A massless particle in a potential that changes its power in two dimensions: local-energy bounds for a nonlocal operator

In the continuum in two dimensions (ħ = c = 1), H = |p| + V(r), where |p| = √(−∇²) and V = 4√(1 + r). Bound the lowest level E for m = 0, |m| = 1 and |m| = 3. Gaps are relative to the kinetic energy.

Bounds are rounded outwards (lower ones down, upper ones up). Gaps come from the printed numbers.

Dividing out r^|m| turns each sector into the radial problem in D = 2 + 2|m| dimensions. The kernel of |p| is negative off the diagonal, so Barta's inequality survives: E ≥ inf L, with L = V + (|p|ψ)/ψ, for any positive ψ. Take ψ = z^h Q(z), with z = a²/(a² + r²), h = (D + 1)/2 and a polynomial Q. Since z^h is the Poisson kernel, |p| acts on it by a derivative in a, and further derivatives give |p|z^(h+j) = z^h Tⱼ(z)/a, with T₀ = 2hz − 1 and Tⱼ₊₁ = Tⱼ + [Tⱼ/2 − (1 − z)(hTⱼ + zTⱼ′)]/(h + j). For each number of terms, a is chosen anew and linear programs choose Q, which is rounded to integers, and interval arithmetic proves each infimum. The tables show L at a few radii, the Ritz upper bound from the same functions, and the gap between the two bounds.

For m = 0, D = 2, and the recursion starts with T₀ = −1 + 3z, T₁ = −1/3 − 2z + 5z², T₂ = −1/5 − 3z/5 − 3z² + 7z³ and T₃ = −1/7 − 12z/35 − 6z²/7 − 4z³ + 9z⁴.
- a = 1 and Q = 1 give L = V + (−1 + 3z) ≥ 6, tightest at r = 0. This ψ has ⟨|p|⟩ = 1 and ⟨V⟩ ≈ 5.2829.
- a = 1 and Q = 5 + z give L = V + (−16 + 39z + 15z²)/(3Q) ≥ 6.08, tightest at r ≈ 1.1.
- a = 0.8 and Q = 23 − 22z + 10z² give L = V + (−265 + 1605z − 2100z² + 1050z³)/(12Q) ≥ 6.192, tightest at r ≈ 0 and 0.72.
- a = 1 and Q = 10 + 43z − 70z² + 36z³ give L = V + (−1625 − 2766z + 41385z² − 66570z³ + 34020z⁴)/(105Q) ≥ 6.214, tightest at r ≈ 0.56 and 1.4.
- a = 1 and Q = 2 + 279z − 784z² + 1128z³ − 845z⁴ + 263z⁵ give L ≥ 6.244, tightest at r ≈ 0.48, 1.0 and 1.6.
terms | L(0.12) | L(0.4) | L(0.8) | L(1.5) | L(4) | lower | upper | gap | lower bound's time
1 | 6.19 | 6.32 | 6.20 | 6.25 | 8.12 | 6 | 6.283 | 27% | 6 ms
2 | 6.29 | 6.37 | 6.16 | 6.16 | 8.04 | 6.08 | 6.280 | 19% | 0.2 s
3 | 6.332 | 6.234 | 6.193 | 6.319 | 8.169 | 6.192 | 6.2774 | 8.1% | 0.2 s
4 | 6.365 | 6.251 | 6.242 | 6.221 | 7.660 | 6.214 | 6.2651 | 4.9% | 0.2 s
6 | 6.365 | 6.251 | 6.249 | 6.247 | 6.501 | 6.244 | 6.2642 | 1.9% | 0.2 s
With up to eight terms Ritz reaches 6.2642, which leaves a gap of 1.9% of the kinetic energy, itself about 1.05.

For |m| = 1, D = 4, and the recursion starts with T₀ = −1 + 5z, T₁ = −1/5 − 2z + 7z², T₂ = −3/35 − 3z/7 − 3z² + 9z³ and T₃ = −1/21 − 4z/21 − 2z²/3 − 4z³ + 11z⁴.
- a = 1.2 and Q = 1 give L = V + (−5 + 25z)/6 ≥ 7.11, tightest at r ≈ 1.6. This ψ has ⟨|p|⟩ = 5/3 and ⟨V⟩ ≈ 5.6949.
- a = 1.2 and Q = 5 − z give L = V + (−24 + 135z − 35z²)/(6Q) ≥ 7.16, tightest at r ≈ 0 and 1.5.
- a = 1 and Q = 32 − 47z + 23z² give L = V + (−172 + 1709z − 2786z² + 1449z³)/(7Q) ≥ 7.282, tightest at r ≈ 1.5.
- a = 1.2 and Q = 16 + 4z − 29z² + 19z³ give L = V + (−1598 + 8485z + 10745z² − 35385z³ + 21945z⁴)/(126Q) ≥ 7.299, tightest at r ≈ 0.71 and 1.5.
- a = 1.2 and Q = 1 + 291z − 942z² + 1392z³ − 1022z⁴ + 303z⁵ give L ≥ 7.3291, tightest at r ≈ 0.53, 1.1 and 1.9.
terms | L(0.2) | L(0.6) | L(1.2) | L(2.5) | L(6) | lower | upper | gap | lower bound's time
1 | 7.60 | 7.56 | 7.18 | 7.43 | 9.91 | 7.11 | 7.362 | 17% | 8 ms
2 | 7.45 | 7.50 | 7.22 | 7.49 | 9.95 | 7.16 | 7.349 | 12% | 0.2 s
3 | 7.631 | 7.293 | 7.312 | 7.563 | 9.989 | 7.282 | 7.3463 | 4.2% | 0.2 s
4 | 7.499 | 7.309 | 7.311 | 7.565 | 9.963 | 7.299 | 7.3389 | 2.6% | 0.2 s
6 | 7.451 | 7.3309 | 7.3311 | 7.3719 | 8.433 | 7.3291 | 7.33686 | 0.51% | 0.4 s
With up to eight terms Ritz reaches 7.33685, which leaves a gap of 0.51% of the kinetic energy, itself about 1.52.

For |m| = 3, D = 8, and the recursion starts with T₀ = −1 + 9z, T₁ = −1/9 − 2z + 11z², T₂ = −1/33 − 3z/11 − 3z² + 13z³ and T₃ = −5/429 − 12z/143 − 6z²/13 − 4z³ + 15z⁴.
- a = 1.5 and Q = 1 give L = V + (−2 + 18z)/3 ≥ 8.39, tightest at r ≈ 2.3. This ψ has ⟨|p|⟩ = 8/3 and ⟨V⟩ ≈ 6.1760.
- a = 1.5 and Q = 7 − 4z give L = V + (−118 + 1278z − 792z²)/(27Q) ≥ 8.49, tightest at r ≈ 2.3.
- a = 1.5 and Q = 11 − 21z + 12z² give L = V + (−596 + 9090z − 17622z² + 10296z³)/(99Q) ≥ 8.69, tightest at r ≈ 2.1.
- a = 1.5 and Q = 27 − 63z + 56z² − 17z³ give L = V + (−18446 + 304722z − 732006z² + 682968z³ − 218790z⁴)/(1287Q) ≥ 8.698, tightest at r ≈ 2.0.
- a = 1.5 and Q = 40 + 536z − 2660z² + 4920z³ − 4207z⁴ + 1395z⁵ give L ≥ 8.714, tightest at r ≈ 0.79, 1.4 and 2.4.
terms | L(0.3) | L(1) | L(2) | L(4) | L(10) | lower | upper | gap | lower bound's time
1 | 9.66 | 9.14 | 8.42 | 9.02 | 12.73 | 8.39 | 8.843 | 22% | 7 ms
2 | 9.01 | 9.05 | 8.52 | 9.10 | 12.78 | 8.49 | 8.740 | 12% | 0.1 s
3 | 9.897 | 8.703 | 8.693 | 9.269 | 12.879 | 8.69 | 8.7342 | 2.1% | 0.2 s
4 | 9.071 | 8.713 | 8.699 | 9.302 | 12.900 | 8.698 | 8.7328 | 1.7% | 0.3 s
6 | 10.439 | 8.733 | 8.723 | 9.086 | 12.500 | 8.714 | 8.7290 | 0.71% | 0.6 s
With up to eight terms Ritz reaches 8.7289, which leaves a gap of 0.71% of the kinetic energy, itself about 2.10.

The step from m = 0 to |m| = 1 is between 1.064 and 1.093.